Zero-point energy of ⁸⁰Se¹⁹F⁺ from local energies

The ³Σ⁻ state of ⁸⁰Se¹⁹F⁺, not rotating and with electron spin ignored, is modelled in cm⁻¹ on the whole line by

H = −4.393 d²/dx² + V, V = 38200y² + 200y³ + 1000y⁴, y = 1 − e⁻ˣ < 1.

Here x = 2(r − 1.665) for a bond length r in Å, and the reduced mass 15.349 u gives the kinetic coefficient K = 4.393. V was fitted to CCSD(T)/def2-TZVPP energies from 1.49 to 1.96 Å (rms error 2 cm⁻¹ about its unrounded minimum) and made to keep a single well outside that range; the rounded numbers define H.

Enclose the lowest eigenvalue E₀, and test the spectroscopic formulas for ⁸⁰Se¹⁹F⁺ against it. All claims are about this model, not about experiment.

Bounds, including any figure marked "at least", are rounded outwards (lower ones down, upper ones up). Slacks and percentages come from the printed numbers.

Expanding, V = 38200(x² − 0.9948x³ + 0.6017x⁴ + …). Perturbation theory then gives levels Y₀₀ + ωₑ(v + ½) − ωₑxₑ(v + ½)², with ωₑ = 2√(4.393·38200) = 819.298725, ωₑxₑ = 4.186226 and Dunham's constant Y₀₀ = 0.040224.

A Morse curve D(y − η)² has levels (2v + 1)√(KD)(1 − η) − K(v + ½)². With D = 38201 and η = −1.5×10⁻⁵, V minus that curve is about −8.595×10⁻⁶ − 1.146y − y² + 200y³ + 1000y⁴, which is at least −0.04 (lowest at y = 0.040). So

E₀ ≥ √(4.393·38201)·1.000015 − 4.393/4 − 0.04 ≥ 408.52.

For A = d/dx + W(y), H = K A†A + U with U = V − KW² + K(1 − y)dW/dy, so E₀ ≥ min U. A linear W repeats the Morse comparison. A term wy² in W would cancel the 200y³ at w ≈ 0.244, and keeps U bounded below for |w| < √(1000/4.393) = 15.1. Take

W = −0.49738 + 93.262y + 0.245y²,
U ≈ 408.6132 + 0.005742y − 10.52y² − 0.753y³ + 999.7y⁴.

U has minima 408.5854 at y = −0.072 and 408.5856 at y = 0.073, so E₀ ≥ 408.585. That removes 53% of the Morse bound's slack. It is still 0.058 under the best upper bound below, 408.642688. In an uncertified grid solution the discarded K⟨A†A⟩ accounts for 2.3×10⁻⁵ cm⁻¹, and the rest is the mean of U above the bound.

From above, take φ = exp(−92.8x − 93.3e⁻ˣ). Integrating by parts, 186.6⟨yⁿ⁺¹⟩ = (1 − n)⟨yⁿ⟩ + n⟨yⁿ⁻¹⟩, so ⟨y⟩ = 0.005359, ⟨y²⟩ = 0.005359056806, ⟨y³⟩ = 2.8719×10⁻⁵ and ⟨y⁴⟩ = 8.58507×10⁻⁵. The kinetic energy is 4.393·92.8/2, and

E₀ ≤ ⟨H⟩ ≈ 203.8352000 + 204.7159700 + 0.0057439 + 0.0858507, at most 408.642765.

The local energy Hφ/φ ≈ 408.77 − 40.58y² + 200y³ + 1000y⁴ has variance σ² = 0.097615. Also V ≥ 38200y² − 1, which puts E₁ above 1218. Temple's inequality, E₀ ≥ ⟨H⟩ − σ²/(E₁ − ⟨H⟩), then lowers ⟨H⟩ by 0.097615/(1218 − 408.642765) ≈ 0.0001206, to E₀ ≥ 408.642643.

Now multiply φ by a polynomial F(y). Any positive ψ gives Barta's bound E₀ ≥ min Hψ/ψ, which is the factorization with W = −ψ′/ψ; a linear program chooses F for it. Temple's bound uses the F of lowest energy (Ritz's). Each slack is the distance below 408.642688, relative to the anharmonic shift |E₀ − ωₑ/2| = 1.01.

degree ≤ | Barta | slack | Temple | slack | Ritz (upper) | time
0 | 406.9 | 173% | 408.642643 | 0.0045% | 408.642765 | 100 ms
2 | 408.545 | 9.7% | 408.642654 | 0.0034% | 408.642705 | 400 ms
4 | 408.576 | 6.6% | 408.642687 | 9.9×10⁻⁵% | 408.642689 | 400 ms
6 | 408.6416 | 0.11% | 408.642687 | 9.9×10⁻⁵% | 408.642688 | 600 ms
8 | 408.642662 | 0.0026% | 408.642687 | 9.9×10⁻⁵% | 408.642688 | 1.2 s

Barta's certificate for degree ≤ 6 is F = 1 − 0.0024753y + 0.014455y² − 0.0675y³ − 0.357y⁴ − 0.2734y⁵. Its local energy dips to 408.64167 at y = −0.141, 408.64164 at y = −0.006 and 408.64164 at y = 0.115, while φ has an rms width of 0.073 in y. Sturm's theorem shows that neither F nor (H − 408.6416)(Fφ)/φ has a root with y ≤ 1.

Barta's bound passes Temple's for φ alone at degree 8. For ⁸⁰Se¹⁹F⁺ the best enclosure is 408.642687 ≤ E₀ ≤ 408.642688 cm⁻¹. Hence ωₑ/2 = 409.65 is too high by at least 1.0, ωₑ/2 − ωₑxₑ/4 = 408.6028 is too low by at least 0.039 and ωₑ/2 − ωₑxₑ/4 + Y₀₀ = 408.643030 is too high by at least 0.00034.

Gaps and ratios use the printed bounds unless stated. Intermediate decimals and uncertified values are each rounded from full precision, but the tested formulas use the printed constants. The final lower bound is the table's at degree 4, and the worked certificates are lower rungs.